Bounds on He₃H₂⁶⁺ (centred square, R = 0.8 bohr) carried over from other molecules

Two electrons move in the continuum around fixed nuclei: He(2), H(1), He(3) and H(2) go round a square, at a distance R from He(1) at its centre, where R = 0.8. In atomic units Ĥ = h₁ + h₂ + 1/r₁₂, with h = −∇²/2 − 2/r_He(1) − 2/r_He(2) − 1/r_H(1) − 2/r_He(3) − 1/r_H(2). Energies omit the nuclear repulsion, 2·2/0.8 + 2·4/0.8 + 4·2/1.1314 + 1/1.6 + 4/1.6 ≈ 25.196. The point group is D2h, with He(1) at (0, 0, 0), He(2) at (0.80, 0, 0) and H(1) at (0, 0.80, 0) and the others placed by symmetry. How well do certified results for other charges and sizes bound the energy E of its lowest singlet and triplet, with no new integral?

Bounds are rounded outwards (lower ones down, upper ones up), with L/κ and its weighted sum rounded down and the cost of missing charge up. Percentages come from the printed numbers.

Let another molecule have the certified lower bound L, and fit on some of these centres when enlarged κ times. Scaling gives κT − ΣZ/r + 1/r₁₂ ≥ L/κ with its charges Z, where T is the kinetic energy. Averaging over equivalent placings shares those charges out. From a library of solved molecules of comparable charge and size, a linear program picks some, with weights w that use no more repulsion than Ĥ has (Σw ≤ 1), and leave a share t = 1 − Σwκ ≥ 0 of T. If charges totalling z are missing once w is rounded down, they and tT are bounded like a hydrogenic atom, which costs z²/t for singlets and 5z²/(8t) for triplets. Then E is at least Σ wL/κ less that cost. Each row names a molecule, its charges and the centres that it is put on, and κ is the first two centres' distance here over that in the molecule (rounded up if irrational).

singlets of diatomics | L | κ | Z at He(1) | Z at He(2) | Z at H(1) | L/κ | w
Li₂⁴⁺ (3, 3) on He(1), He(2) | −13.512 | 0.8/1.25 = 0.64 | 3 | 1.5 | 0 | −21.113 | 0.204
Be₂⁶⁺ (4, 4) on He(1), He(2) | −26.344 | 0.8/0.8 = 1 | 4 | 2 | 0 | −26.344 | 0.336
Be₂⁶⁺ (4, 4) on He(1), H(1) | −26.344 | 0.8/0.8 = 1 | 4 | 0 | 2 | −26.344 | 0.01
Be₂⁶⁺ (4, 4) on H(1), H(2) | −20.757 | 1.6/1.5 = 16/15 | 0 | 0 | 4 | −19.460 | 0.244
B₂⁸⁺ (5, 5) on He(2), He(3) | −32.327 | 1.6/1.25 = 1.28 | 0 | 5 | 0 | −25.256 | 0.204
weighted sum |  | 37423/37500 | 1.996 | 1.998 | 0.996 | −23.3226 | 0.998

With z = 0.004 + 2·0.002 + 2·0.004 and t = 77/37500, E ≥ −23.3226 − 0.1247 = −23.4473.

singlets of up to four centres | L | κ | Z at He(1) | Z at He(2) | Z at H(1) | L/κ | w
He₃⁴⁺ (2, 2, 2) on He(2), He(1), He(3) | −12.533 | 0.8/0.8 = 1 | 2 | 2 | 0 | −12.533 | 0.141
Be₃¹⁰⁺ (4, 4, 4) on He(2), He(1), He(3) | −52.743 | 0.8/0.4 = 2 | 4 | 4 | 0 | −26.372 | 0.19
He₄⁶⁺ (2, 2, 2, 2) on He(2), H(1), He(3), H(2) | −13.588 | 1.131371/1.25 ≈ 0.9051 | 0 | 2 | 2 | −15.013 | 0.19
He₃H⁵⁺ (2, 2, 2, 1) on He(1), He(2), He(3), H(1) | −11.121 | 0.8/1.25 = 0.64 | 2 | 2 | 0.5 | −17.377 | 0.224
He₃H⁵⁺ (2, 2, 2, 1) on He(1), H(1), H(2), He(2) | −11.121 | 0.8/1.25 = 0.64 | 2 | 0.5 | 2 | −17.377 | 0.253
weighted sum |  | 0.998249 | 1.996 | 1.9965 | 0.998 | −17.9192 | 0.998

With z = 0.004 + 2·0.0035 + 2·0.002 and t = 0.001751, E ≥ −17.9192 − 0.1285 = −18.0477.

singlets of up to five centres | L | κ | Z at He(1) | Z at He(2) | Z at H(1) | L/κ | w
Be₃¹⁰⁺ (4, 4, 4) on He(2), He(1), He(3) | −52.743 | 0.8/0.4 = 2 | 4 | 4 | 0 | −26.372 | 0.25
H₅³⁺ (1, 1, 1, 1, 1) on He(1), He(2), H(1), He(3), H(2) | −4.372 | 0.8/2 = 0.4 | 1 | 1 | 1 | −10.930 | 0.25
He₄H⁷⁺ (1, 2, 2, 2, 2) on He(1), He(2), H(1), He(3), H(2) | −17.917 | 0.8/0.8 = 1 | 1 | 2 | 2 | −17.917 | 1/9
He₄H⁷⁺ (1, 2, 2, 2, 2) on He(1), He(2), H(1), He(3), H(2) | −12.788 | 0.8/1.25 = 0.64 | 1 | 2 | 2 | −19.982 | 5/36
HeH₄⁴⁺ (2, 1, 1, 1, 1) on He(1), He(2), H(1), He(3), H(2) | −10.511 | 0.8/1 = 0.8 | 2 | 1 | 1 | −13.139 | 0.25
weighted sum |  | 1 | 2 | 2 | 1 | −17.3764 | 1

No charge is missing, so E ≥ −17.3764. From above, the library's best singlet trial function for this shape, that of HeH₄⁴⁺ (2, 1, 1, 1, 1) on He(1), He(2), H(1), He(3), H(2), with κ = 0.8, has T ≤ 4.089, 1/r₁₂ ≤ 1.184 and Σ1/r ≥ 3.941 at He(1) and 1.975 at He(2)/H(1)/He(3)/H(2), so E ≤ 4.089/0.8² + (1.184 − 2·3.941 − 6·1.975)/0.8 ≤ −16.795.

triplets of diatomics | L | κ | Z at He(1) | Z at He(2) | Z at H(1) | L/κ | w
LiHe³⁺ (3, 2) on He(1), He(2) | −9.062 | 0.8/1.5 = 8/15 | 3 | 1 | 0 | −16.992 | 0.26
BeLi⁵⁺ (4, 3) on He(1), H(1) | −19.152 | 0.8/0.8 = 1 | 4 | 0 | 1.5 | −19.152 | 0.304
B₂⁸⁺ (5, 5) on He(2), He(3) | −32.235 | 1.6/1.25 = 1.28 | 0 | 5 | 0 | −25.184 | 0.326
C₂¹⁰⁺ (6, 6) on He(2), He(3) | −44.837 | 1.6/1.25 = 1.28 | 0 | 6 | 0 | −35.029 | 0.018
C₂¹⁰⁺ (6, 6) on H(1), H(2) | −44.837 | 1.6/1.25 = 1.28 | 0 | 0 | 6 | −35.029 | 0.09
weighted sum |  | 9358/9375 | 1.996 | 1.998 | 0.996 | −22.2333 | 0.998

With z = 0.004 + 2·0.002 + 2·0.004 and t = 17/9375, E ≥ −22.2333 − 0.0883 = −22.3216.

triplets of up to four centres | L | κ | Z at He(1) | Z at He(2) | Z at H(1) | L/κ | w
BeHe₂⁶⁺ (2, 4, 2) on He(2), He(1), He(3) | −21.710 | 0.8/0.6 = 4/3 | 4 | 2 | 0 | −16.283 | 0.113
Be₃¹⁰⁺ (4, 4, 4) on He(2), He(1), He(3) | −46.184 | 0.8/0.4 = 2 | 4 | 4 | 0 | −23.092 | 0.113
Li₄¹⁰⁺ (3, 3, 3, 3) on He(2), H(1), He(3), H(2) | −29.341 | 1.131371/0.8 ≈ 1.41422 | 0 | 3 | 3 | −20.748 | 0.226
HeH₃³⁺ (2, 1, 1, 1) on He(1), He(2), He(3), H(1) | −5.881 | 0.8/1.5 = 8/15 | 2 | 1 | 0.5 | −11.027 | 0.453
He₄⁶⁺ (2, 2, 2, 2) on He(1), He(2), He(3), H(1) | −11.869 | 0.8/1.25 = 0.64 | 2 | 2 | 1 | −18.546 | 0.092
weighted sum |  | 74757029/75000000 | 1.994 | 1.993 | 0.9965 | −15.8399 | 0.997

With z = 0.006 + 2·0.007 + 2·0.0035 and t = 242971/75000000, E ≥ −15.8399 − 0.1407 = −15.9806.

triplets of up to five centres | L | κ | Z at He(1) | Z at He(2) | Z at H(1) | L/κ | w
Be₃¹⁰⁺ (4, 4, 4) on He(2), He(1), He(3) | −46.184 | 0.8/0.4 = 2 | 4 | 4 | 0 | −23.092 | 0.25
H₅³⁺ (1, 1, 1, 1, 1) on He(1), He(2), H(1), He(3), H(2) | −4.008 | 0.8/2 = 0.4 | 1 | 1 | 1 | −10.020 | 0.315
He₄H⁷⁺ (1, 2, 2, 2, 2) on He(1), He(2), H(1), He(3), H(2) | −16.104 | 0.8/0.8 = 1 | 1 | 2 | 2 | −16.104 | 0.184
HeH₄⁴⁺ (2, 1, 1, 1, 1) on He(1), He(2), H(1), He(3), H(2) | −8.726 | 0.8/1 = 0.8 | 2 | 1 | 1 | −10.908 | 0.184
He₅⁸⁺ (2, 2, 2, 2, 2) on He(1), He(2), H(1), He(3), H(2) | −14.484 | 0.8/1.25 = 0.64 | 2 | 2 | 2 | −22.632 | 0.065
weighted sum |  | 0.9988 | 1.997 | 1.997 | 0.997 | −15.3706 | 0.998

With z = 0.003 + 2·0.003 + 2·0.003 and t = 0.0012, E ≥ −15.3706 − 0.1172 = −15.4878. From above, the library's best triplet trial function for this shape, that of He₂H₃⁵⁺ (1, 2, 1, 2, 1) on He(1), He(2), H(1), He(3), H(2), with κ = 0.8, has T ≤ 4.716, 1/r₁₂ ≤ 0.633 and Σ1/r ≥ 2.442 at He(1), 2.584 at He(2)/He(3) and 1.599 at H(1)/H(2), so E ≤ 4.716/0.8² + (0.633 − 2·2.442 − 4·2.584 − 2·1.599)/0.8 ≤ −14.862.

Solving this system directly shows the losses. In brackets is each bound's distance from the direct upper bound, relative to the ionization energy (the ion's ground energy, from a separate trial function, less this level's upper bound: −9.260 + 17.070 = 7.810 for ¹Ag, −9.260 + 15.162 = 5.902 for ³B₃u):

spin | direct enclosure | direct, without electron repulsion | carried lower bounds | carried upper bound
singlet | [−17.070191, −17.070080] | −18.524 (19%) | −23.4473 (82%), −18.0477 (13%), −17.3764 (3.9%) | −16.795 (3.5%)
triplet | [−15.1625816, −15.1624821] | −16.060 (15%) | −22.3216 (121%), −15.9806 (14%), −15.4878 (5.5%) | −14.862 (5.1%)

The carried bounds alone put the triplet at least 1.3072 above the singlet.